Interstitial ordering on the pyrochlore lattice, with a hard core, V₃′ and V₄

The infinite pyrochlore lattice has sites (0,0,0), (1,1,0), (1,0,1), (0,1,1), repeated with periods (2,2,0), (2,0,2) and (0,2,2), with metric R² = x² + y² + z². Each site has an occupation n = 0 or 1, and H = Σ V nᵢnⱼ, counting each pair once, with couplings labelled by symmetry class. No two particles may form a pair of class 1 or 2. The particles model guest atoms in the octahedral sites of a spinel framework, ignoring any lower symmetry of the host.

class | R² | example | pairs per site
1 | 2 | (0,0,0) to (1,1,0) | 3
2 | 6 | (0,0,0) to (2,−1,1) | 6
3′ | 8 | (0,0,0) to (2,2,0), a site at its midpoint | 3
4 | 10 | (0,0,0) to (−3,1,0) | 6

Bound the least energy per site E₀ at each filling θ from 0 to close packing, for (V₃′, V₄) = (6, 1) and (4, −1).

With spatial averages θ = ⟨n⟩ and P = ⟨nᵢnⱼ⟩, the energy per site is E = 3V₃′P₃′ + 6V₄P₄. An inequality that holds in every state of a small cluster can be averaged over all the cluster's symmetry images. That makes it a linear constraint on these moments in any configuration, periodic or not. Below, a, b, c, … are the values on a cluster's sites, in order, and brackets give the classes of their pairs. Coexisting domains of two structures attain the chord between their points (θ, E). Kanamori's method proves a chord to be E₀ by writing E minus the chord as a sum of nonnegative terms.

For (6, 1), E = 18P₃′ + 6P₄. A search of periodic cells suggests these structures, with moments (θ, P₃′, P₄):
I: the empty lattice; (0, 0, 0); E = 0
II: particles only at (1,1,−4), (3,1,−2), (1,3,−2), (0,0,0), (5,1,0), (3,3,0), (1,5,0), (−2,3,1), (5,3,2), (3,5,2), (3,0,3), (0,3,3), (−1,−1,4), (2,3,5), with periods (6,6,0), (6,0,6), (0,6,6) (108-site cell); (7/54, 0, 0); E = 0
III: particles only at (5,1,0), (3,−2,1), (0,1,1), (2,3,1), (0,−1,3), with periods (2,0,2), (2,6,−4), (−2,6,4) (36-site cell); (5/36, 1/108, 0); E = 1/6
IV: particles only where x − 2y − z ≡ 1 mod 6 (12-site cell); (1/6, 1/18, 0); E = 1
V: particles only where x − y − z ≡ 2 mod 4 (4-site cell); (1/4, 1/4, 0); E = 9/2

Chord I–II is exact, as E = 18P₃′ + 6P₄ ≥ 0.
On the 25-site cluster a (2,0,−2), b (3,1,−2), c (0,2,−2), d (1,3,−2), e (0,−1,−1), f (−1,0,−1), g (3,0,−1), k (2,1,−1), l (1,2,−1), m (0,3,−1), o (−1,−1,0), p (0,0,0), r (1,1,0), s (2,2,0), t (3,3,0), u (2,−1,1), v (1,0,1), w (0,1,1), β (−1,2,1), γ (3,2,1), ζ (2,3,1), η (1,−1,2), κ (2,0,2), ξ (−1,1,2), π (0,2,2), add these lines, whose means follow the arrows:
  −(a + c + e + f + g + m + u + β + γ + ζ + κ + π) − 2(b + d + o + t + η + ξ) − 7(k + l + p + s + v + w) − 10r → −76θ
  4(kw + lv + ps) + 3(as + cs + ew + fv + gl + km + kζ + lγ + pκ + pπ + uw + vβ) + 2(br + dr + or + rt + rη + rξ) → 60P₃′
  ad + bc + bγ + dζ + eη + fξ + gt + mt + ou + oβ + ηπ + κξ − (af + au + ce + cβ + eg + fm + gκ + mπ + uγ + βζ + γπ + ζκ) → 0, in class 4
  ac + bd + bt + dt + eu + fβ + gγ + mζ + oη + oξ + ηξ + κπ − (ap + cp + ek + fl + gv + ku + lβ + mw + sκ + sπ + vγ + wζ) → 0, in a further class 3, with R² = 8
  am + at + aγ + bm + bζ + cg + ct + cζ + dg + dγ + eβ + eκ + eξ + fu + fη + fπ + gζ + mγ + oκ + oπ + uξ + uπ + βη + βκ − 2(ao + be + bu + co + df + dβ + gη + mξ + tκ + tπ + γη + ζξ) → 0, in a further class 5, with R² = 14
Over 3,966 allowed states the least sum is −10, so L₁ = 5 − 38θ + 30P₃′ ≥ 0.
Chord II–III is not proved: E − (18θ − 45/19) = (9/19)L₁ + (72/19)P₃′ + 6P₄ ≥ 0 falls 2/57 short, at moments (5/38, 0, 0) for which no structure was found.
On the 19-site cluster a (2,1,−1), b (1,2,−1), c (0,0,0), d (1,1,0), e (2,2,0), f (2,−1,1), g (1,0,1), k (0,1,1), l (−1,2,1), m (3,2,1), o (2,3,1), p (1,−1,2), r (2,0,2), s (−1,1,2), t (3,1,2), u (0,2,2), v (1,3,2), w (2,1,3), β (1,2,3), add:
  2(m + o + t + v + w + β) − 5(a + b + f + l + p + s) − 8(c + e + r + u) − 12(d + g + k) → −86θ
  5(ak + bg + dp + ds + fk + gl) + 4(ce + cr + cu) → 42P₃′
  3(ar + bu + ef + el + pu + rs) + 2(ew + eβ + mu + or + rv + tu) − 2(at + bv + fm + lo + pβ + sw) → 18P₄
  4(er + eu + ru) − 2(dt + dv + gm + gβ + ko + kw) → 0, in class 3
  3(al + ap + au + bf + br + bs + ep + es + fs + fu + lp + lr) − 2(av + bt + fβ + lw + mp + os) − 4(cm + co + ct + cv + cw + cβ) → 0, in class 5
Over 327 allowed states the least sum is −12, so L₂ = 6 − 43θ + 21P₃′ + 9P₄ ≥ 0.
On a cluster of 17 sites, optimized weights (not listed), checked on all 229 allowed states, give L₃ = 21 − 155θ + 96P₃′ + 36P₄ ≥ 0.
Chord III–IV is not proved: E − (30θ − 94/23) = (2/23)L₁ + (14/69)L₂ + (8/69)L₃ ≥ 0 falls 2/23 short, at moments (25/161, 29/966, 5/966) for which no structure was found.
On a (2,1,−1), b (1,2,−1), c (0,0,0), d (1,1,0), e (2,2,0), f (1,0,1), g (0,1,1) [ab, ac, ad, ae, af, bc, bd, be, bg, cd, cf, cg, de, df, dg, ef, eg, fg excluded; ag, bf, ce in class 3′], the integer N = a+b+c+d+e+f+g has ⟨N⟩ = 7θ and ⟨N²⟩ = 7θ + 6P₃′, so (N−1)(N−2) ≥ 0 gives L₄ = 1 − 7θ + 3P₃′ ≥ 0.
Chord IV–V is exact, as E − (42θ − 6) = 6L₄ + 6P₄ ≥ 0.
On (3,0,−1), (0,0,0), (2,2,0) [ac excluded; bc in 3′; ab in 4], (a−b+c)(a−b+c−1) ≥ 0 gives L₅ = θ − P₃′ − P₄ ≥ 0.
Also 1/4 − θ = (1/4)L₄ + (3/4)L₅ + (3/4)P₄, so V is close-packed.

A linear program at fixed θ also bounds E₀, starting from the range that the one-site moment leaves each term alone (Fréchet's inequalities). The table gives its bound at the θ of II, III, IV and V as larger clusters are admitted, and the worst gap there, relative to |E| = 9/2 of V.

θ | 7/54 | 5/36 | 1/6 | 1/4 | gap
each term alone (Fréchet) | 0 | 0 | 0 | 0 | 100%
plus L on ≤ 3 sites | 0 | 0 | 0 | 0 | 100%
plus L on ≤ 7 sites | 0 | 0 | 1 | 9/2 | 3.7%
plus L on ≤ 17 sites | 0 | 19/216 | 1 | 9/2 | 1.7%
plus L on ≤ 19 sites | 0 | 19/216 | 1 | 9/2 | 1.7%
plus L on ≤ 25 sites | 0 | 1/6 | 1 | 9/2 | 0

For (4, −1), E = 12P₃′ − 6P₄. The candidates are:
I: θ = 0, E = 0
VI: particles only at (0,0,0), (3,3,0), (3,0,3), (0,3,3), with periods (4,0,0), (2,6,0), (2,0,6) (36-site cell); (1/9, 0, 1/27); E = −2/9
VII: particles only at (0,3,−1), (0,0,0), (3,3,0), (0,2,2), (0,−1,3), (3,0,3), with periods (4,−2,−2), (2,6,0), (2,0,6) (48-site cell); (1/8, 1/144, 1/24); E = −1/6
VIII: particles only at (0,0,0), (2,2,0), (−1,3,0), (1,5,0), (1,−2,3), (−1,0,3), (2,1,3), (0,3,3), with periods (4,4,0), (4,−4,0), (2,0,6) (48-site cell); (1/6, 1/18, 1/12); E = 1/6
V: θ = 1/4, E = 3

On a (−1,0,−1), b (0,0,0), c (2,2,0), d (−1,3,0), e (1,0,1) [ab, be, ce excluded; ae, bc in 3′; ad, bd, cd in 4; ac, de in 5], L₆ = ⟨bc(1−d) + ae(1−d) + ac(1−d) + d(1−a)(1−b)(1−c)(1−e)⟩ = θ + 2P₃′ − 3P₄ ≥ 0.
Chord I–VI is exact, as E + 2θ = 2L₆ + 8P₃′ ≥ 0.
On a (2,1,−1), b (1,2,−1), c (0,0,0), d (1,1,0), e (2,2,0), f (2,−1,1), g (1,0,1), k (0,1,1), l (3,2,1), m (2,3,1), o (2,0,2), p (3,1,2), r (0,2,2), add:
  4p − (f + m + o + r) − 2(a + b + c + d + e + g + k) → −14θ
  6ak + 2(bg + ce + cr + fk) + am + bl + co → 17P₃′
  ao + br + ef + gm − (fl + lr + pr) − 4(ap + kp) → −7P₄
  af + eo + er + km − 4dp → 0, in class 3
  2(ar + fr) + bf + bo + cm − 3bp − 4cp → 0, in class 5
Over 77 allowed states the least sum is −2, so L₇ = 2 − 14θ + 17P₃′ − 7P₄ ≥ 0.
On a cluster of 21 sites, optimized weights (not listed), checked on all 471 allowed states, give L₈ = 4 − 20θ + 55P₃′ − 42P₄ ≥ 0.
Chord VI–VII is not proved: E − (4θ − 5/7) = (3/28)L₇ + (1/8)L₈ + (185/56)P₃′ ≥ 0 falls 1/21 short, at moments (1/8, 0, 1/28) for which no structure was found.
Chord VII–VIII is not proved: E − (8θ − 17/14) = (27/56)L₇ + (1/16)L₈ + (41/112)P₃′ ≥ 0 falls 1/21 short, at moments (1/8, 0, 1/28) for which no structure was found.
On the tetrahedron a (3,−1,0), b (0,0,0), c (0,1,1), d (1,−1,2) [bc, bd, cd excluded; ad in 3′; ab in 4; ac in 5], N = b+c+d−a has ⟨N⟩ = 2θ and ⟨N²⟩ = 4θ − 2P₃′ − 2P₄ − 2P₅, so N(N−1) ≥ 0 gives θ − P₃′ − P₄ − P₅ ≥ 0. On the tetrahedron a (0,0,0), b (−3,1,0), c (−3,0,1), d (0,2,2) [bc excluded; ad in 3′; ab, ac in 4; bd, cd in 5], N = b+c+d−a has ⟨N⟩ = 2θ and ⟨N²⟩ = 4θ − 2P₃′ − 4P₄ + 4P₅, so N(N−1) ≥ 0 gives θ − P₃′ − 2P₄ + 2P₅ ≥ 0. Adding these two with weights 2 and 1 cancels P₅ and leaves L₉ = 3θ − 3P₃′ − 4P₄ ≥ 0.
Chord VIII–V is exact, as E − (34θ − 11/2) = (11/2)L₄ + (3/2)L₉ ≥ 0.
At θ = 1/4 the linear program's bound, with Fréchet's inequalities always kept, drops from 3 to 46/19 without L₄. No other single L matters there.

The searches whose results were kept took 3 s.